Density-matrix bounds for H₂AsCl as the orbital space grows

The model geometry is Cs, with these bond lengths in Å: As–Cl 2.20; each As–H 1.53. Angles: H1–As–H2 91°, H1–As–Cl 96°. H(M) is the Coulomb Hamiltonian of 10 electrons in the 5 highest filled orbitals of restricted Hartree–Fock/cc-pVDZ and the first M − 5 of their MP2 natural virtual orbitals, with 21 inner orbitals (16 a′, 5 a″) kept full. This finite model is defined by its integrals in double precision, and its lower bounds say nothing about the continuum.

Orbitals (Cs labels; main atomic weights; outer means beyond the valence shells):
1 (a″): mixed; As 4p 40%, H 1s 40%
2 (a′): σ(As–Cl); Cl 3p 55%, As 4p 27%
3 (a′): π(As–Cl); Cl 3p 79%, As 4p 17%
4 (a″): on Cl; Cl 3p 80%, H 1s 14%
5 (a′): π*(As–Cl); As 4p 48%, Cl 3p 30%
6 (a′): σ*(As–Cl); As 4p 52%, Cl 3p 22%, non-valence 19%
7 (a″): σ*(As–H); As 4p 51%, H 1s 39%
8 (a′): outer
9 (a″): outer Cl d

E(M) is its lowest singlet eigenvalue, in millihartree (mEh) from the Hartree–Fock determinant Φ, at −2694.8494 hartree. How tight are the lower bounds at M = 6, 7, 8 and 9, and does a bound for one space hold in the next?

Energy bounds are rounded outwards (lower ones down, upper ones up), and the tabulated MP2, CCSD and CCSD(T) energies towards E. The gaps and percentages that follow come from the printed numbers, and are rounded up where marked ≤.

⟨H⟩ is linear in the one- and two-electron density matrices (the moments), so its minimum under conditions that every state obeys is a lower bound, here certified in interval arithmetic. The minimizing moments are called the optimum. With annihilators a, occupations n = a†a and their total N, ⟨B†B⟩ ≥ 0 for any linear combination B of monomials aa (D), a†a† (Q) or a†a (G). For aaa (T1) or a†aa (T2), the three-electron terms cancel in ⟨B†B + BB†⟩ ≥ 0. The moments are spin-invariant, and obey the sum rules ⟨X(N − 10)⟩ = ⟨XS_z⟩ = 0 for X = 1 or a†a.

The MP2 occupations of orbitals 6 to 9 are 0.023, 0.020, 0.014, 0.012. Full CI gives the trial states Ψ, which are numerically exact.
M | determinants | totally symmetric singlet functions | distinct moments | E ≤
6 | C(6,5)² = 36 | 13 | 204 | −10.5683
7 | C(7,5)² = 441 | 104 | 353 | −22.0121
8 | C(8,5)² = 3,136 | 606 | 583 | −35.5800
9 | C(9,5)² = 15,876 | 2,676 | 906 | −50.4159

Lower bounds, each with its gap over the correlation energy −E(M) and its seconds:
M | DQ | DQG | DQG+T1 | DQG+T1+T2
6 | −10.5684 (≤ 0.00095%, 0.04) | −10.5684 (≤ 0.00095%, 0.05) | −10.5684 (≤ 0.00095%, 0.09) | −10.5684 (≤ 0.00095%, 0.4)
7 | −39.80 (81%, 0.05) | −23.032 (4.6%, 0.1) | −22.651 (2.9%, 0.2) | −22.0215 (0.043%, 1.4)
8 | −122.2 (243%, 0.2) | −41.27 (16%, 0.4) | −38.40 (7.9%, 0.9) | −35.6726 (0.26%, 7.8)
9 | −262 (420%, 0.6) | −62.53 (24%, 1) | −54.87 (8.8%, 2.3) | −50.5983 (0.36%, 25)
At M = 6 there are only two holes, for which Q is exact.

At M = 7 (moments are uncertified), the DQG optimum violates T2, for example on orbitals 2 [σ(As–Cl)], 3 [π(As–Cl)], 5 [π*(As–Cl)], 6 [σ*(As–Cl)] and 7 [σ*(As–H)]. Take B₁ = a†₆↓a₇↑a₂↑, B₂ = a†₇↓a₆↑a₅↑, B₃ = a†₇↓a₆↑a₃↑ and B₄ = a†₇↓a₆↑a₂↑, with {B₁†, B₂} = {B₁†, B₃} = 0 (braces are anticommutators).
rounded mean of | Ψ | DQG
{B₁†, B₁} = n₂↑(1−n₆↓)n₇↑ + (1−n₂↑)n₆↓(1−n₇↑) = n₆↓ − n₂↑n₆↓ + n₂↑n₇↑ − n₆↓n₇↑ | 0.01273 | 0.01017
{B₂†, B₂} = n₅↑n₆↑(1−n₇↓) + (1−n₅↑)(1−n₆↑)n₇↓ | 0.01124 | 0.00908
{B₃†, B₃} = n₃↑n₆↑(1−n₇↓) + (1−n₃↑)(1−n₆↑)n₇↓ | 0.00916 | 0.00779
{B₄†, B₄} = n₂↑n₆↑(1−n₇↓) + (1−n₂↑)(1−n₆↑)n₇↓ | 0.00603 | 0.00457
{B₁†, B₄} = −[n₂↑ + (1−n₂↑)]a†₇↑a†₇↓a₆↓a₆↑ = −a†₇↑a†₇↓a₆↓a₆↑ | −0.00296 | −0.00455
{B₂†, B₃} = [n₆↑(1−n₇↓) − (1−n₆↑)n₇↓]a†₅↑a₃↑ = (n₆↑ − n₇↓)a†₅↑a₃↑ | −0.00101 | −0.00109
{B₂†, B₄} = [n₆↑(1−n₇↓) − (1−n₆↑)n₇↓]a†₅↑a₂↑ = (n₆↑ − n₇↓)a†₅↑a₂↑ | 0.00506 | 0.00424
{B₃†, B₄} = [n₆↑(1−n₇↓) − (1−n₆↑)n₇↓]a†₃↑a₂↑ = (n₆↑ − n₇↓)a†₃↑a₂↑ | 0.00342 | 0.00305
For B = B₁ − B₂ − B₃ + 2B₄, the last column gives ⟨B†B + BB†⟩ = 0.01017 + 0.00908 + 0.00779 + 4×0.00457 − 4×0.00455 − 2×0.00109 − 4×0.00424 − 4×0.00305 = −0.00422, against 0.00947 in Ψ. Alone, this 4×4 block gives E ≥ −22.993, closing 3.8% of the gap.

At M = 8, the DQG optimum violates T1, for example on orbitals 2 [σ(As–Cl)], 3 [π(As–Cl)], 5 [π*(As–Cl)], 6 [σ*(As–Cl)] and 8 [outer]. Take B₁ = a₆↑a₅↑a₃↑ and B₂ = a₈↑a₃↑a₂↑.
rounded mean of | Ψ | DQG
{B₁†, B₁} = n₃↑n₅↑n₆↑ + (1−n₃↑)(1−n₅↑)(1−n₆↑) = 1 − n₃↑ − n₅↑ − n₆↑ + n₃↑n₅↑ + n₃↑n₆↑ + n₅↑n₆↑ | 0.0067 | 0.0065
{B₂†, B₂} = n₂↑n₃↑n₈↑ + (1−n₂↑)(1−n₃↑)(1−n₈↑) | 0.0015 | 0.0003
{B₁†, B₂} = −[n₃↑ + (1−n₃↑)]a†₅↑a†₆↑a₈↑a₂↑ = −a†₅↑a†₆↑a₈↑a₂↑ | −0.0014 | −0.0022
In the last column the cross term's size exceeds the Cauchy–Schwarz limit √(0.0065×0.0003) = 0.0014. For B = B₁ + 3B₂, ⟨B†B + BB†⟩ = 0.0065 + 9×0.0003 − 6×0.0022 = −0.0040, against 0.0118 in Ψ. Alone, this 2×2 block gains next to nothing.

At M = 8, the DQG optimum violates T2, for example on orbitals 2 [σ(As–Cl)], 3 [π(As–Cl)], 5 [π*(As–Cl)], 6 [σ*(As–Cl)] and 8 [outer]. Take B₁ = a†₆↓a₈↑a₅↑, B₂ = a†₆↓a₈↑a₃↑ and B₃ = a†₈↓a₈↑a₂↑.
rounded mean of | Ψ | DQG
{B₁†, B₁} = n₅↑(1−n₆↓)n₈↑ + (1−n₅↑)n₆↓(1−n₈↑) = n₆↓ − n₅↑n₆↓ + n₅↑n₈↑ − n₆↓n₈↑ | 0.0061 | 0.0081
{B₂†, B₂} = n₃↑(1−n₆↓)n₈↑ + (1−n₃↑)n₆↓(1−n₈↑) | 0.0040 | 0.0031
{B₃†, B₃} = n₂↑n₈↑(1−n₈↓) + (1−n₂↑)(1−n₈↑)n₈↓ | 0.0031 | 0.0022
{B₁†, B₂} = [(1−n₆↓)n₈↑ − n₆↓(1−n₈↑)]a†₅↑a₃↑ = −(n₆↓ − n₈↑)a†₅↑a₃↑ | 0.0026 | 0.0039
{B₁†, B₃} = −[n₈↑ + (1−n₈↑)]a†₅↑a†₈↓a₆↓a₂↑ = −a†₅↑a†₈↓a₆↓a₂↑ | −0.0001 | −0.0008
{B₂†, B₃} = −[n₈↑ + (1−n₈↑)]a†₃↑a†₈↓a₆↓a₂↑ = −a†₃↑a†₈↓a₆↓a₂↑ | 0.0013 | 0.0022
For B = B₁ − 2B₂ + 2B₃, the last column gives ⟨B†B + BB†⟩ = 0.0081 + 4×0.0031 + 4×0.0022 − 4×0.0039 − 4×0.0008 − 8×0.0022 = −0.0071, against 0.0133 in Ψ. Alone, this 3×3 block gives E ≥ −41.22, closing 0.9% of the gap.

At M = 9, the DQG optimum violates T1, for example on orbitals 2 [σ(As–Cl)], 3 [π(As–Cl)], 5 [π*(As–Cl)] and 8 [outer]. Take B₁ = a₈↑a₅↑a₂↓ and B₂ = a₈↑a₃↑a₂↓.
rounded mean of | Ψ | DQG
{B₁†, B₁} = n₂↓n₅↑n₈↑ + (1−n₂↓)(1−n₅↑)(1−n₈↑) = 1 − n₂↓ − n₅↑ − n₈↑ + n₂↓n₅↑ + n₂↓n₈↑ + n₅↑n₈↑ | 0.0051 | 0.0038
{B₂†, B₂} = n₂↓n₃↑n₈↑ + (1−n₂↓)(1−n₃↑)(1−n₈↑) | 0.0027 | 0.0004
{B₁†, B₂} = [n₂↓n₈↑ − (1−n₂↓)(1−n₈↑)]a†₅↑a₃↑ = −(1 − n₂↓ − n₈↑)a†₅↑a₃↑ | 0.0020 | 0.0024
In the last column the cross term's size exceeds the Cauchy–Schwarz limit √(0.0038×0.0004) = 0.0012. For B = B₁ − 2B₂, ⟨B†B + BB†⟩ = 0.0038 + 4×0.0004 − 4×0.0024 = −0.0042, against 0.0079 in Ψ. Alone, this 2×2 block gives E ≥ −62.50, closing 0.2% of the gap.

The best bounds enclose the fall in E at each step. The last two columns name the first trial state that lies below the smaller space's lower bound.
step | at least | at most | undercuts DQG | undercuts DQ
6 → 7 | −10.5684 − (−22.0121) = 11.4437 | −10.5683 − (−22.0215) = 11.4532 | M = 7 | M = 7
7 → 8 | −22.0215 − (−35.5800) = 13.5585 | −22.0121 − (−35.6726) = 13.6605 | M = 8 | M = 9
8 → 9 | −35.6726 − (−50.4159) = 14.7433 | −35.5800 − (−50.5983) = 15.0183 | M = 9 | none here
So a bound does not carry over: the best one for M = 6, 7 or 8 is provably false in the next space.

Floating-point approximations, and the side of E(M) on which the bounds put them:
M | MP2 | CCSD | CCSD(T)
6 | −7.1 above | −10.5683 undecided | −10.5683 undecided
7 | −15.6 above | −21.858 above | −21.970 above
8 | −27.1 above | −35.27 above | −35.522 above
9 | −40.0 above | −50.08 above | −50.328 above
With all 29 virtual orbitals, MP2 gives −168.3.